Intermediate Hamiltonians for a Coulomb potential with an exponential well

In the continuum in three dimensions, H = −½∇² + V(r) in atomic units, with V(r) = −1/r − 2e^(−0.25r). Bound the lowest level E with ℓ = 0 and with ℓ = 1, by splitting off a solvable Coulomb Hamiltonian H₀ and projecting the rest on N functions. Errors, in brackets, are relative to the binding energy.

Bounds are rounded outwards (lower ones down, upper ones up), and the Sturmians' κ and Z in the safe direction. Errors come from the printed numbers.

Write H = H₀ + W with W > 0. By Cauchy–Schwarz, W ≥ Σ|i⟩(B⁻¹)ᵢⱼ⟨j| for any N functions, where Bᵢⱼ = ⟨i|1/W|j⟩. Bazley takes H₀'s lowest eigenstates, so the levels are bounded below by those of an N×N matrix, but capped at the first level of H₀ that is left out. Ritz's upper bound uses ⟨i|W|j⟩ in place of B⁻¹. Integrals and eigenvalues are enclosed in interval arithmetic, and errors are measured from the middle of a validated node count's interval. The tables give that matrix's lowest eigenvalue, the cap, and the resulting bounds.

For ℓ = 0, −1.98240721 < E < −1.98240720, and the next level is between −0.9728 and −0.9727. The base potential −4.2/r leaves W = 3.2/r − 2e^(−0.25r). H₀'s levels begin −8.82, −2.205 and −0.98, and its first two reduced radial functions are r e^(−21r/5) and (1 − 21r/10)r e^(−21r/10). In the first, ⟨1/W⟩ ≈ 0.1541678, whose inverse 6.48644 replaces ⟨W⟩ ≈ 11.6084. For N = 2, with normalized functions, B ≈ [[0.1541678, −0.09727484], [−0.09727484, 1.582768]] and B⁻¹ ≈ [[6.74812, 0.414731], [0.414731, 0.657293]].
N | matrix's lowest | cap | lower | Ritz | lower, next level
1 | −2.334 | −2.205 | −2.34 (18%) | 2.79 (241%) | −2.21 (127%)
2 | −2.3004 | −0.98 | −2.31 (17%) | −1.887 (4.8%) | −1.320 (36%)
3 | −2.294 | −0.55125 | −2.30 (16%) | −1.887 (4.8%) | −1.190 (22%)
4 | −2.290 | −0.3528 | −2.29 (16%) | −1.887 (4.8%) | −1.152 (18%)
6 | −2.286 | −0.18 | −2.29 (16%) | −1.888 (4.8%) | −1.133 (16%)

The deeper base −14/r, tuned for N = 6, has the levels −98, −24.5 and −98/9. In its lowest state, ⟨1/W⟩ ≈ 0.00841964, whose inverse 118.770 replaces ⟨W⟩ = 259797398/1442897 ≈ 180.053. For N = 2, with normalized functions, B ≈ [[0.00841964, −0.00324301], [−0.00324301, 0.0353483]] and B⁻¹ ≈ [[123.121, 11.2956], [11.2956, 29.3262]].
N | matrix's lowest | cap | lower | Ritz | lower, next level
1 | 20.77 | −24.5 | −24.5 (1140%) | 82.1 (4240%) | −24.5 (2420%)
2 | −0.211 | −98/9 | −10.89 (449%) | 1.23 (162%) | −10.89 (1020%)
3 | −1.8850 | −49/8 | −6.13 (209%) | −1.66 (16%) | −6.13 (530%)
4 | −2.0272 | −3.92 | −3.92 (98%) | −1.946 (1.8%) | −3.92 (303%)
6 | −2.0304 | −2 | −2.031 (2.5%) | −1.955 (1.4%) | −2.00 (106%)
The cap sets the lower bound on E at N = 1, 2, 3 and 4.

Bound Coulomb states are not complete, but the Sturmians Sₙ, which are r e^(−κr) times Laguerre polynomials orthonormal in the weight 1/r, are. With a base −Z/r, they make H₀ + ½κ² diagonal, with entries κ(n + 1) − Z for n = 0, 1, …. Projecting W on Sₙ/r then proves E ≥ −½κ² if that diagonal plus B⁻¹ is positive, and no omitted entry is negative. Any Z ≥ 4 keeps W positive, and Z is taken about as large as the omitted entries allow. The Ritz column uses its own κ, at which −½κ² is its result. For N = 1, κ = 2.1 and Z = 4.2 give the entries −2.1 and 0, and B⁻¹ ≈ 2.27263 lifts the first to 0.17. For N = 2, κ = 1.99128 and Z = 5.9 give the entries −3.90872, −1.91744 and 0.07384. Then B ≈ [[0.250276554, −0.0349821352], [−0.0349821352, 0.301493407]], and the sum [[0.1527282, 0.4712479], [0.4712479, 1.454061]] has determinant 1.5×10⁻⁶.
N | κ | Z | lower | Sturmian Ritz | time
1 | 2.1 | 4.2 | −2.21 (11%) | −1.74 (12%) | 60 ms
2 | 1.99128 | 5.9 | −1.98260 (0.0097%) | −1.9760 (0.32%) | 0.1 s
3 | 1.9911856 | 7.9 | −1.9824101 (0.00015%) | −1.982363 (0.0022%) | 0.2 s
From below, two Sturmians beat the best result with six bound states.

For ℓ = 1, −1.12573982 < E < −1.12573981, and the next level is between −0.6038 and −0.6037. With the base −4.2/r, H₀'s levels begin −2.205, −0.98 and −0.55125, and its first two reduced radial functions are r²e^(−21r/10) and (1 − 7r/10)r²e^(−7r/5). In the first, ⟨1/W⟩ ≈ 1.10882632, whose inverse 0.901854 replaces ⟨W⟩ ≈ 1.86212. For N = 2, with normalized functions, B ≈ [[1.10883, −1.19095], [−1.19095, 8.44853]] and B⁻¹ ≈ [[1.06276, 0.149812], [0.149812, 0.139482]].
N | matrix's lowest | cap | lower | Ritz | lower, next level
1 | −1.303 | −0.98 | −1.31 (16%) | −0.34 (70%) | −0.980 (62%)
2 | −1.2040 | −0.55125 | −1.204 (7.0%) | −1.100 (2.3%) | −0.779 (29%)
3 | −1.1774 | −0.3528 | −1.178 (4.6%) | −1.108 (1.6%) | −0.739 (22%)
4 | −1.1689 | −0.245 | −1.169 (3.8%) | −1.111 (1.3%) | −0.715 (18%)
6 | −1.1631 | −441/3200 | −1.164 (3.4%) | −1.113 (1.1%) | −0.696 (15%)

The deeper base −12/r, tuned for N = 6, has the levels −18, −8 and −4.5. In its lowest state, ⟨1/W⟩ ≈ 0.0411517, whose inverse 24.3003 replaces ⟨W⟩ ≈ 31.1959. For N = 2, with normalized functions, B ≈ [[0.04115168, −0.01604132], [−0.01604132, 0.1126283]] and B⁻¹ ≈ [[25.7288, 3.66448], [3.66448, 9.40068]].
N | matrix's lowest | cap | lower | Ritz | lower, next level
1 | 6.300 | −8 | −8.00 (611%) | 13.2 (1270%) | −8.00 (1230%)
2 | −0.277 | −4.5 | −4.50 (300%) | 0.16 (114%) | −4.50 (645%)
3 | −1.0525 | −2.88 | −2.88 (156%) | −1.00 (11%) | −2.88 (377%)
4 | −1.124995 | −2 | −2.00 (78%) | −1.1236 (0.19%) | −2.00 (231%)
6 | −1.125866 | −9/8 | −1.12587 (0.012%) | −1.12560 (0.012%) | −1.125 (86%)
The cap sets the lower bound on E at N = 1, 2, 3 and 4.

With Sturmians, the entries are κ(n + 2) − Z. For N = 1, κ = 1.5021 and Z = 4.5 give the entries −1.4958 and 0.0063, and B⁻¹ ≈ 1.49595 lifts the first to 0.00015. For N = 2, κ = 1.50069 and Z = 6 give the entries −2.99862, −1.49793 and 0.00276. Then B ≈ [[0.3216962, −0.05930034], [−0.05930034, 0.3693063]], and the sum [[0.204720, 0.514367], [0.514367, 1.29244]] has determinant 0.000015.
N | κ | Z | lower | Sturmian Ritz | time
1 | 1.5021 | 4.5 | −1.1282 (0.22%) | −1.01 (10%) | 60 ms
2 | 1.50069 | 6 | −1.12604 (0.027%) | −1.1245 (0.11%) | 0.1 s
3 | 1.5004952 | 7.5 | −1.1257430 (0.00028%) | −1.12522 (0.046%) | 0.2 s
From below, three Sturmians beat the best result with six bound states.